Confining the equilibrium size of ¹A₁ in two electrons on charges 1, 1, 1/2, 1/2 and 1/2 (centred tetrahedron)

Two electrons move in the continuum around fixed point charges: X(2), X(3), X(4) and X(5) form a regular tetrahedron, at a distance R from X(1) at its centre. In atomic units Ĥ = h₁ + h₂ + 1/r₁₂ + C/R, with h = −∇²/2 − 1/r_X(1) − 1/r_X(2) − (1/2)/r_X(3) − (1/2)/r_X(4) − (1/2)/r_X(5). Here C/R is the centres' exact repulsion, so C is 3·(1/2)/1 + 1/1 + 3·(1/4)/1.633 + 3·(1/2)/1.633 ≈ 3.878. The point group is C3v, with X(1) at (0, 0, 0.14)R, X(2) at (0, 0, −0.86)R and X(3) at (0.94, 0, 0.48)R and the others placed by symmetry. E(R) is the lowest level in ¹A₁ (totally symmetric). Where is its minimum, with the shape held fixed?

Bounds are rounded outwards (lower ones down, upper ones up), C is rounded down in the bound for small R, and each chord's constant term comes from its rounded slope. Gaps and the percentage come from the printed numbers, and the gaps are rounded up.

At each size, h is replaced by certified lower bounds on its levels, and 1/r₁₂ by the smaller (Q r₁₂ Q)⁻¹ on a set Q of orbital pairs. That is Bazley's lower bound on E, and it also gives a ρ below the next level. A normalized ψ of K correlated Gaussians gives the upper bound λ, with residual r = (Ĥ − λ)ψ. For a shift c that makes Ĥ + c positive, (Ĥ − E)(Ĥ − ρ)/(Ĥ + c) ≥ 0. This weighted form of Temple's inequality puts E within the gap μ(ρ + c)/(ρ − λ) of λ, for a certified μ ≥ ⟨r|(Ĥ + c)⁻¹|r⟩, rounded up far enough to cover the rounding of λ. An uncertified scan with a small basis locates the well and guides the choice of sizes. At R = 2.15, where ρ = −0.563 and c = 3.297:

K | λ | weighted gap
8 | −0.947 | 0.0212·2.734/0.384 ≤ 0.151
16 | −0.9557 | 0.00557·2.734/0.3927 ≤ 0.0388
32 | −0.95785 | 0.00103·2.734/0.39485 ≤ 0.00714
64 | −0.958215 | 0.000136·2.734/0.395215 ≤ 0.000941
128 | −0.958261 | 1.55×10⁻⁵·2.734/0.395261 ≤ 0.000108

The well's lowest upper bound is U = −0.958261, at R = 2.15. Other sizes, each with its own c, can do with fewer Gaussians where they lie well above that:

R | Bazley | ρ | K | λ | weighted gap | best lower bound L | seconds
1 | −0.6066 | 0.423 | 8 | −0.5612 | 0.0166·4.746/0.9842 ≤ 0.0801 | −0.6066 | 8.1
1.75 | −0.9676 | −0.419 | 64 | −0.940419 | 0.000122·2.866/0.521419 ≤ 0.000671 | −0.941090 | 24
2.03 | −0.9741 | −0.528 | 128 | −0.9569629 | 1.47×10⁻⁵·2.862/0.4289629 ≤ 0.0000981 | −0.9570610 | 61
2.11 | −0.9747 | −0.553 | 128 | −0.9580991 | 1.47×10⁻⁵·2.71/0.4050991 ≤ 0.0000984 | −0.9581975 | 66
2.15 | −0.9746 | −0.563 | 128 | −0.958261 | 1.55×10⁻⁵·2.734/0.395261 ≤ 0.000108 | −0.958369 | 58
2.21 | −0.9741 | −0.579 | 128 | −0.9580801 | 1.32×10⁻⁵·2.767/0.3790801 ≤ 0.0000964 | −0.9581765 | 64
2.3 | −0.9725 | −0.600 | 128 | −0.957006 | 1.53×10⁻⁵·2.614/0.357006 ≤ 0.000113 | −0.957119 | 57
2.6 | −0.9628 | −0.655 | 128 | −0.949006 | 1.77×10⁻⁵·2.554/0.294006 ≤ 0.000154 | −0.949160 | 58
3.4 | −0.9328 | −0.737 | 64 | −0.92184 | 0.000140·2.503/0.18484 ≤ 0.00190 | −0.92374 | 20
4 | −0.9192 | −0.756 | 64 | −0.91176 | 0.000114·2.555/0.15576 ≤ 0.00187 | −0.91363 | 18
4.3 | −0.9147 | −0.752 | 128 | −0.910808 | 8.94×10⁻⁶·2.607/0.158808 ≤ 0.000147 | −0.910955 | 52
4.6 | −0.9151 | −0.750 | 16 | −0.9102 | 0.00307·2.647/0.1602 ≤ 0.0508 | −0.9151 | 7.3
4.9 | −0.9172 | −0.747 | 16 | −0.9125 | 0.00264·2.682/0.1655 ≤ 0.0428 | −0.9172 | 7.8
6.7 | −0.9343 | −0.707 | 16 | −0.9319 | 0.000918·2.935/0.2249 ≤ 0.0120 | −0.9343 | 8.2

Scaling lengths by R turns R²Ĥ into a kinetic energy plus R times a fixed potential, so R²E is concave and lies above its chords. Between sizes a and b, R²(E − U) is therefore at least its own chord less |U|(R − a)(b − R). Give each size with L > U the reach w = R√((L − U)/|U|), rounded down. By Cauchy–Schwarz, E stays above U between two sizes whose reaches add up to more than the step between them:

R | L − U | w | w + next w, against the step
1 | 0.351661 | 0.605 | 0.839 > 0.75
1.75 | 0.017171 | 0.234 | 0.3058 > 0.28
2.03 | 0.0012000 | 0.0718 | 0.0889 > 0.08
2.11 | 0.0000635 | 0.0171 | —
2.15 | −0.000108 | no reach | —
2.21 | 0.0000845 | 0.0207 | 0.1 > 0.09
2.3 | 0.001142 | 0.0793 | 0.3323 > 0.3
2.6 | 0.009101 | 0.253 | 0.898 > 0.8
3.4 | 0.034521 | 0.645 | 1.508 > 0.6
4 | 0.044631 | 0.863 | 1.818 > 0.3
4.3 | 0.047306 | 0.955 | 1.931 > 0.3
4.6 | 0.043161 | 0.976 | 1.986 > 0.3
4.9 | 0.041061 | 1.01 | 2.06 > 1.8
6.7 | 0.023961 | 1.05 | —

For small R, uniting the centres and dropping the electrons' repulsion (1s², charge 7/2) gives E ≥ −12.25 + 3.8778/R, which is at least 0.67 up to R = 0.3. Its reach there is 0.391, and 0.996 > 0.7 joins it to R = 1. Over R ≤ 6.7, then, E is lowest between R = 2.11 and 2.21 (±2.3%), which proves a local minimum. The chords there, rounded down to R²E ≥ 4.388682 − 4.101741R and 4.520002 − 4.162820R, keep E above −0.95840 and −0.95847, so that minimum is in [−0.95847, −0.958261]. E is at least −0.910955 at R = 4.3 and down to −0.9319 or less at 6.7, so a barrier separates the well from the latter size. Scaling a trial function of kinetic energy T from its own size a gives E(R) ≤ T(a/R)² + (λ − T)(a/R). That is weakest between R = 4.9 and 6.7, where T = 0.9596 and 0.9958, and keeps E below −0.897 all the way. So the barrier is between 0.047306 and 0.06147 high. The minimum is at least 0.04153 above separated centres with one 1s electron on a charge 1 and one 1s electron on another charge 1 (−1/2 − 1/2 = −1). Bazley's bounds alone first exceed U at R = 1 and 3.4, going outwards.